Certifying the spin gap of a C₁₂H₁₂ hydrocarbon with one hexagon in the Hubbard model

The molecule is C₁₂H₁₂, with the SMILES C=CC(C=C)=C1C=CC=CC1=C. Its 12 carbons, numbered in that order, have one π orbital each, and the 12 bonds are 1–2–3–4–5, 6–7–…–12, 3–6 and 6–11. The Hamiltonian is H = −Σ tᵢⱼhᵢⱼ + U Σ nᵢ↑nᵢ↓, where hᵢⱼ = Σσ (c†ᵢσ cⱼσ + h.c.) hops along a bond. The hopping tᵢⱼ is 0.9 on 2–3, 3–4, 6–7, 6–11, 8–9 and 10–11, and 1.1 on the other bonds, with U = 3.

For 12 π electrons in this finite lattice model, E(S) is the lowest energy with total spin S. Which spin lies lowest, and by how much?

Bounds are rounded outwards (lower ones down, upper ones up). Gaps and percentages come from the rounded numbers.

The Hückel levels are ±2.250, ±1.742, ±1.286, ±1.100, ±1.031 and ±0.310, so 12 free electrons close a shell below a gap of 0.620. Atom by atom, the frontier orbitals are (0.34, 0.10, −0.39, 0.10, 0.34, −0.27, 0.24, 0.29, −0.20, −0.29, 0.14, 0.49) at −0.310 and (0.34, −0.10, −0.39, −0.10, 0.34, 0.27, 0.24, −0.29, −0.20, 0.29, 0.14, −0.49) at 0.310. Atoms 1, 3, 5, 7, 9 and 11 form one sublattice, against six in the other, so Lieb's theorem gives S = 0, but not the size of the gap. The table has the first four of the seven possible spins.

S | multiplets | free electrons | E(S) ≤ (Lanczos vector)
0 | 226,512 | −15.44 | −8.614
1 | 382,239 | −14.82 | −8.183
2 | 196,625 | −12.76 | −7.024
3 | 44,044 | −10.56 | −5.806

The trial states suggest Δ = E(1) − E(0) ≈ 0.431, but a positive lower bound on Δ needs a lower bound on E(1) above −8.614. We minimize ⟨H⟩ over moments for which ⟨A†B⟩ is a positive semidefinite matrix, and verify the dual solution in interval arithmetic. The sector enters as ⟨A†Z⟩ = 0 for Z = Σnᵢ − 12 and the total Sᶻ − S and S⁺, which annihilate a multiplet's top state. Moments are averaged over particle–hole conjugation and the symmetry (1↔5, 2↔4). Rung 0 draws A and B from 1, cᵢσ, nᵢ, nᵢ↑nᵢ↓, cᵢ↑cᵢ↓ and the spins Sᵢ, and each later rung adds a family, all together with adjoints, spin-rotated images and i ↔ j.

rung | added | moments | seconds | E(0) ≥ | E(1) ≥ | Δ ≥ | Δ ≤
0 | – | 228 and 402 | 0.2 | −15.438 | −14.818 | −6.204 | 7.255
1 | nᵢ↓cᵢ↑ on the 12 atoms | 296 and 544 | 0.3 | −9.350 | −8.934 | −0.320 | 1.167
2 | Sᶻᵢcⱼ↑ + S⁻ᵢcⱼ↓ on the 12 bonds | 546 and 1083 | 1.3 | −8.920 | −8.513 | 0.101 | 0.737
3 | Sᶻᵢcₖ↑ + S⁻ᵢcₖ↓ on the 15 pairs i, k two bonds apart | 1106 and 2258 | 7.1 | −8.784 | −8.427 | 0.187 | 0.601
4 | nᵢcⱼ↑ on the 12 bonds | 1644 and 3420 | 24 | −8.771 | −8.392 | 0.222 | 0.588
5 | c†ᵢσ cⱼσ′ and cᵢσ cⱼσ′ on the 12 bonds | 1926 and 4021 | 44 | −8.766 | −8.385 | 0.229 | 0.583

Rung 2 is the first to prove Δ > 0, and the last bracket is 82% as wide as the expected gap. For the other spins, rung 1 without the condition on S⁺ gives E(S) ≥ −7.930 for all S ≥ 2. So the ground state is a singlet, and these bounds put every other spin at least 0.229 higher. The differences of each rung's two lower bounds, 0.416, 0.407, 0.357, 0.379 and 0.381 from rung 1 on, are only estimates. At rung 2, a rotation-invariant mixture with only ⟨S²⟩ ≥ 2 has 546 moments and gives E(1) ≥ −8.931, a loss of 0.418. Keeping Sᶻ = 1 but dropping the condition on S⁺ gives −8.515, a loss of 0.002.

Some uncertified moments at rung 5, beside the symmetry-averaged trial states', are:

moment | S = 0, optimum | S = 0, trial | S = 1, optimum | S = 1, trial
⟨Sᶻ₁⟩ | 0.000 | 0.000 | 0.146 | 0.160
⟨Sᶻ₂⟩ | 0.000 | 0.000 | −0.037 | −0.055
⟨Sᶻ₃⟩ | 0.000 | 0.000 | 0.176 | 0.214
⟨Sᶻ₆⟩ | 0.000 | 0.000 | 0.067 | 0.069
⟨Sᶻ₇⟩ | 0.000 | 0.000 | 0.055 | 0.035
⟨Sᶻ₈⟩ | 0.000 | 0.000 | 0.079 | 0.087
⟨Sᶻ₉⟩ | 0.000 | 0.000 | 0.032 | 0.009
⟨Sᶻ₁₀⟩ | 0.000 | 0.000 | 0.097 | 0.093
⟨h₁₂⟩ | 1.519 | 1.561 | 1.420 | 1.442
⟨h₂₃⟩ | 0.713 | 0.647 | 0.820 | 0.807
⟨h₃₆⟩ | 1.240 | 1.308 | 0.904 | 0.811
⟨h₆₇⟩ | 0.811 | 0.716 | 0.967 | 1.004
⟨h₆,₁₁⟩ | 0.713 | 0.674 | 0.865 | 0.901
⟨h₇₈⟩ | 1.403 | 1.472 | 1.226 | 1.234
⟨h₈₉⟩ | 0.804 | 0.727 | 0.970 | 0.967
⟨h₉,₁₀⟩ | 1.435 | 1.484 | 1.244 | 1.289
electrons per orbital at −1.031 | 1.843 | 1.832 | 1.804 | 1.823
electrons per orbital at −0.310 | 1.621 | 1.692 | 1.108 | 1.063
electrons per orbital at 0.310 | 0.379 | 0.308 | 0.892 | 0.937
electrons per orbital at 1.031 | 0.158 | 0.168 | 0.196 | 0.177

For other values of U the first rungs give these lower bounds on Δ.

U | E(0) ≤ | E(1) ≤ | difference | rung 1 | rung 2 | rung 3
1 | −12.684 | −12.165 | 0.519 | 0.360 | 0.445 | 0.466
2 | −10.417 | −9.954 | 0.463 | −0.007 | 0.258 | 0.310
4 | −7.218 | −6.819 | 0.399 | −0.528 | −0.014 | 0.107
8 | −4.163 | −3.895 | 0.268 | −0.681 | −0.156 | 0.023
16 | −2.177 | −2.032 | 0.145 | −0.453 | −0.119 | 0.023